The anatomy of a DQG certificate for phosgene (COCl₂) with C–O at 2 Å, (8e, 6o)

The model geometry is planar C2v, with these bond lengths in Å: each C–Cl 1.73; C–O 1.18. Angle: Cl1–C–Cl2 112°. From there C–O is set to 2 Å, the pieces moving rigidly. H is the Coulomb Hamiltonian of 8 electrons in the 6 natural orbitals of a ¹A₁ CASSCF/def2-SVP solution, with 20 inner orbitals (9 a₁, 2 a₂, 1 b₁, 8 b₂) kept full. This finite model is defined by its integrals in double precision, and its lower bounds say nothing about the continuum.

Orbitals (C2v labels; main atomic weights):
1 (b₁): π(C–Cl); Cl 3p 89%, C 2p 11%
2 (a₁): on O; O 2s 84%, Cl 3p 11%
3 (a₁): σ(C–O); O 2p 52%, C 2p 28%
4 (b₁): π(C–O); O 2p 62%, C 2p 35%
5 (b₁): π*(C–O); C 2p 53%, O 2p 38%
6 (a₁): σ*(C–O); O 2p 47%, C 2p 26%

The determinant Φ with occupations |222200⟩ lies at −1030.9511 hartree. E is H's lowest singlet eigenvalue, in millihartree (mEh) from there, and −E will be called the correlation energy. Which spin and symmetry blocks of the D, Q and G conditions carry the lower bound, and which squares hold its slack?

Energy bounds are rounded outwards (lower ones down, upper ones up). The gaps and percentages that follow come from the printed numbers, except the channels' shares in Φ and Ψ, which are rounded to add up to 100%.

⟨H⟩ is linear in the one- and two-electron density matrices (the moments), so its minimum under conditions that every state obeys is a lower bound, here certified in interval arithmetic. The minimizing moments are called the optimum. With annihilators a, occupations n = a†a and their total N, ⟨B†B⟩ ≥ 0 for any linear combination B of monomials aa (D), a†a† (Q) or a†a (G). For aaa (T1) or a†aa (T2), the three-electron terms cancel in ⟨B†B + BB†⟩ ≥ 0. T2′ is ⟨B†B + CC†⟩ ≥ 0, where C is of type a†aa and B adds single annihilators to it. The moments are spin-invariant, and obey the sum rules ⟨X(N − 8)⟩ = ⟨XS_z⟩ = 0 for X = 1 or a†a. So the 8 electrons form 10 singlet and 18 triplet pairs, and the 4 holes 3 and 3. The singlet operators are P(p,q) = (a_p↑a_q↓ + a_q↑a_p↓)/√2, P(p,p) = a_p↑a_p↓ and C(p,q) = (a†_p↑a_q↑ + a†_p↓a_q↓)/√2, and the triplets are represented by R(p,q) = a_p↑a_q↑ and M(p,q) = a†_p↑a_q↓. Each condition thus splits into a singlet and a triplet channel, which are matrices with a row for each operator.

Full CI (57 ¹A₁ functions) gives a state Ψ with the leading weights |222200⟩ 0.677, |222020⟩ 0.154, |221111⟩ 0.078, |220202⟩ 0.048, |220022⟩ 0.033, |221021⟩ 0.0039 and occupations 1.999, 1.998, 1.751, 1.535, 0.466, 0.252. Ψ proves E ≤ −232.280 and is numerically exact, so a lower bound's gap to that is its own slack. DQG gives E ≥ −240.87 in 0.1 s, a gap of 8.59 mEh, or 3.7% of the correlation energy.

The multipliers found write H − L = Σ w B†B, with L the bound and w ≥ 0 in mEh, up to the sum rules and the spin average. So in Φ the squares add up to −L = 240.87 mEh. These are the largest, with the leading terms of each normalized B (all such details are uncertified).
block | terms of B that annihilate Φ | its other terms | w | ⟨B†B⟩ in Φ | product
G singlet A₁ | 0.65 C(3,6) − 0.48 C(4,5) + 0.14 C(1,4) + … | −0.36 C(5,4) + 0.26 C(6,3) − 0.23 C(1,1) + 0.20 C(2,2) + 0.06 C(4,4) | 886 | 0.20 | 177
D singlet A₁ | 0.70 P(5,5) + 0.46 P(6,6) + 0.34 P(4,5) + … | 0.35 P(4,4) + 0.16 P(3,3) + … | 79.0 | 0.15 | 11.9
Q singlet A₁ | 0.93 P†(2,2) + 0.22 P†(2,3) + 0.15 P†(2,6) + … | 0.08 P†(5,5) + 0.08 P†(6,6) | 822 | 0.013 | 10.7
G triplet A₁ | 0.52 M(5,5) − 0.45 M(4,4) − 0.41 M(3,3) + … | 0.18 M(5,4) − 0.07 M(6,3) + … | 157 | 0.037 | 5.81
That is 85% of the sum.

In Ψ they add up to the gap, and the bound would be exact if every B annihilated Ψ. These are the largest there.
block | terms of B that annihilate Φ | its other terms | w | ⟨B†B⟩ in Ψ | product
G singlet A₁ | 0.65 C(3,6) − 0.48 C(4,5) + 0.14 C(1,4) + … | −0.36 C(5,4) + 0.26 C(6,3) − 0.23 C(1,1) + 0.20 C(2,2) + 0.06 C(4,4) | 886 | 0.0026 | 2.30
G singlet B₁ | 0.49 C(3,4) − 0.37 C(6,5) − 0.33 C(1,3) + … | −0.06 C(6,4) + 0.04 C(5,3) + … | 184 | 0.0062 | 1.14
G singlet B₁ | 0.55 C(3,4) − 0.45 C(6,5) − 0.39 C(2,1) + … | −0.02 C(5,3) + … | 95.8 | 0.0084 | 0.805
D singlet B₁ | 0.93 P(5,6) − 0.17 P(3,5) + … | −0.33 P(3,4) + … | 36.0 | 0.0096 | 0.346
That is 53% of the sum.

Each channel's share of those two sums, over all its squares before rounding, and the bound without it:
channel | rows | in Φ | in Ψ | E ≥ without it | factor on the gap
D singlet | 21 | 8% | 9% | −242.33 | ×1.17
D triplet | 15 | < 1% | < 1% | −240.87 | ×1.00
Q singlet | 21 | 15% | 18% | −266.8 | ×4.02
Q triplet | 15 | < 1% | 7% | −241.28 | ×1.05
G singlet | 36 | 73% | 56% | −781 | ×63.9
G triplet | 36 | 4% | 10% | −248.28 | ×1.86

Without the G singlet, the optimum violates G, for example on orbitals 3 [σ(C–O)], 4 [π(C–O)], 5 [π*(C–O)] and 6 [σ*(C–O)]. Take B₁ = a†₆↓a₃↓, B₂ = a†₅↑a₄↑ and B₃ = a†₃↑a₆↑.
rounded mean of | Ψ | optimum
B₁†B₁ = n₃↓(1−n₆↓) = n₃↓ − n₃↓n₆↓ | 0.854 | 0.659
B₂†B₂ = n₄↑(1−n₅↑) = n₄↑ − n₄↑n₅↑ | 0.746 | 0.654
B₃†B₃ = (1−n₃↑)n₆↑ = n₆↑ − n₃↑n₆↑ | 0.104 | 0.340
B₁†B₂ = a†₃↓a₆↓a†₅↑a₄↑ = −a†₃↓a†₅↑a₆↓a₄↑ | 0.000 | −0.001
B₁†B₃ = a†₃↓a₆↓a†₃↑a₆↑ = a†₃↑a†₃↓a₆↓a₆↑ | −0.252 | −0.472
B₂†B₃ = a†₄↑a₅↑a†₃↑a₆↑ = −a†₃↑a†₄↑a₆↑a₅↑ | 0.001 | 0.471
For B = B₁ − B₂ + 2B₃, the last column gives ⟨B†B⟩ = 0.659 + 0.654 + 4×0.340 + 2×0.001 − 4×0.472 − 4×0.471 = −1.097, against 1.004 in Ψ.

Without the Q singlet, the optimum violates Q, for example on orbitals 2 [on O], 4 [π(C–O)] and 5 [π*(C–O)]. Take B₁ = a†₅↑a†₅↓, B₂ = a†₄↑a†₄↓ and B₃ = a†₂↑a†₂↓.
rounded mean of | Ψ | optimum
B₁†B₁ = (1−n₅↑)(1−n₅↓) = 1 − n₅↑ − n₅↓ + n₅↑n₅↓ | 0.727 | 0.732
B₂†B₂ = (1−n₄↑)(1−n₄↓) = 1 − n₄↑ − n₄↓ + n₄↑n₄↓ | 0.192 | 0.183
B₃†B₃ = (1−n₂↑)(1−n₂↓) = 1 − n₂↑ − n₂↓ + n₂↑n₂↓ | 0.001 | 0.012
B₁†B₂ = a₅↓a₅↑a†₄↑a†₄↓ = a†₄↑a†₄↓a₅↓a₅↑ | −0.362 | −0.358
B₁†B₃ = a₅↓a₅↑a†₂↑a†₂↓ = a†₂↑a†₂↓a₅↓a₅↑ | −0.010 | −0.076
B₂†B₃ = a₄↓a₄↑a†₂↑a†₂↓ = a†₂↑a†₂↓a₄↓a₄↑ | 0.006 | −0.039
For B = B₁ + 2B₂ + 2B₃, the last column gives ⟨B†B⟩ = 0.732 + 4×0.183 + 4×0.012 − 4×0.358 − 4×0.076 − 8×0.039 = −0.536, against 0.059 in Ψ.

Without the G triplet, the optimum violates G, for example on orbitals 3 [σ(C–O)] and 4 [π(C–O)]. Take B₁ = a†₃↑a₃↓ and B₂ = a†₄↑a₄↓.
rounded mean of | Ψ | optimum
B₁†B₁ = (1−n₃↑)n₃↓ = n₃↓ − n₃↑n₃↓ | 0.041 | 0.023
B₂†B₂ = (1−n₄↑)n₄↓ = n₄↓ − n₄↑n₄↓ | 0.040 | 0.011
B₁†B₂ = a†₃↓a₃↑a†₄↑a₄↓ = a†₃↓a†₄↑a₄↓a₃↑ | −0.039 | −0.043
In the last column the cross term's size exceeds the Cauchy–Schwarz limit √(0.023×0.011) = 0.016. For B = B₁ + B₂, ⟨B†B⟩ = 0.023 + 0.011 − 2×0.043 = −0.052, against 0.003 in Ψ.

Without the D singlet, the optimum violates D, for example on orbitals 4 [π(C–O)], 5 [π*(C–O)] and 6 [σ*(C–O)]. Take B₁ = a₄↓a₄↑, B₂ = a₅↓a₅↑ and B₃ = a₆↓a₆↑.
rounded mean of | Ψ | optimum
B₁†B₁ = n₄↑n₄↓ | 0.727 | 0.768
B₂†B₂ = n₅↑n₅↓ | 0.193 | 0.165
B₃†B₃ = n₆↑n₆↓ | 0.085 | 0.078
B₁†B₂ = a†₄↑a†₄↓a₅↓a₅↑ | −0.362 | −0.356
B₁†B₃ = a†₄↑a†₄↓a₆↓a₆↑ | −0.038 | −0.100
B₂†B₃ = a†₅↑a†₅↓a₆↓a₆↑ | 0.022 | 0.008
For B = B₁ + 2B₂ + B₃, the last column gives ⟨B†B⟩ = 0.768 + 4×0.165 + 0.078 − 4×0.356 − 2×0.100 + 4×0.008 = −0.086, against 0.148 in Ψ.

Without the Q triplet, the optimum violates Q, for example on orbitals 3 [σ(C–O)], 4 [π(C–O)], 5 [π*(C–O)] and 6 [σ*(C–O)]. Take B₁ = a†₄↑a†₅↑ and B₂ = a†₃↑a†₆↑.
rounded mean of | Ψ | optimum
B₁†B₁ = (1−n₄↑)(1−n₅↑) = 1 − n₄↑ − n₅↑ + n₄↑n₅↑ | 0.0207 | 0.0095
B₂†B₂ = (1−n₃↑)(1−n₆↑) = 1 − n₃↑ − n₆↑ + n₃↑n₆↑ | 0.0202 | 0.0069
B₁†B₂ = a₅↑a₄↑a†₃↑a†₆↑ = a†₃↑a†₆↑a₅↑a₄↑ | 0.0096 | 0.0099
In the last column the cross term's size exceeds the Cauchy–Schwarz limit √(0.0095×0.0069) = 0.0081. For B = B₁ − B₂, ⟨B†B⟩ = 0.0095 + 0.0069 − 2×0.0099 = −0.0034, against 0.0217 in Ψ.

Dropping a single symmetry block of G gives these lower bounds, and factors on the gap.
symmetry | rows | singlet | triplet
A₁ | 18 | −781 (×63.9) | −248.26 (×1.86)
B₁ | 18 | −247.10 (×1.73) | −240.91 (×1.00)

Adding three-index channels to DQG, one at a time:
added | rows | E ≥ | gap closed | seconds
T1 doublet | 70 | −237.08 | 44% | 0.3
T1 quartet | 20 | −240.87 | 0% | 0.2
T2′ doublet | 222 | −234.118 | 79% | 0.8
T2′ quartet | 90 | −236.46 | 51% | 0.3
all four | 402 | −234.087 | 79% | 1.1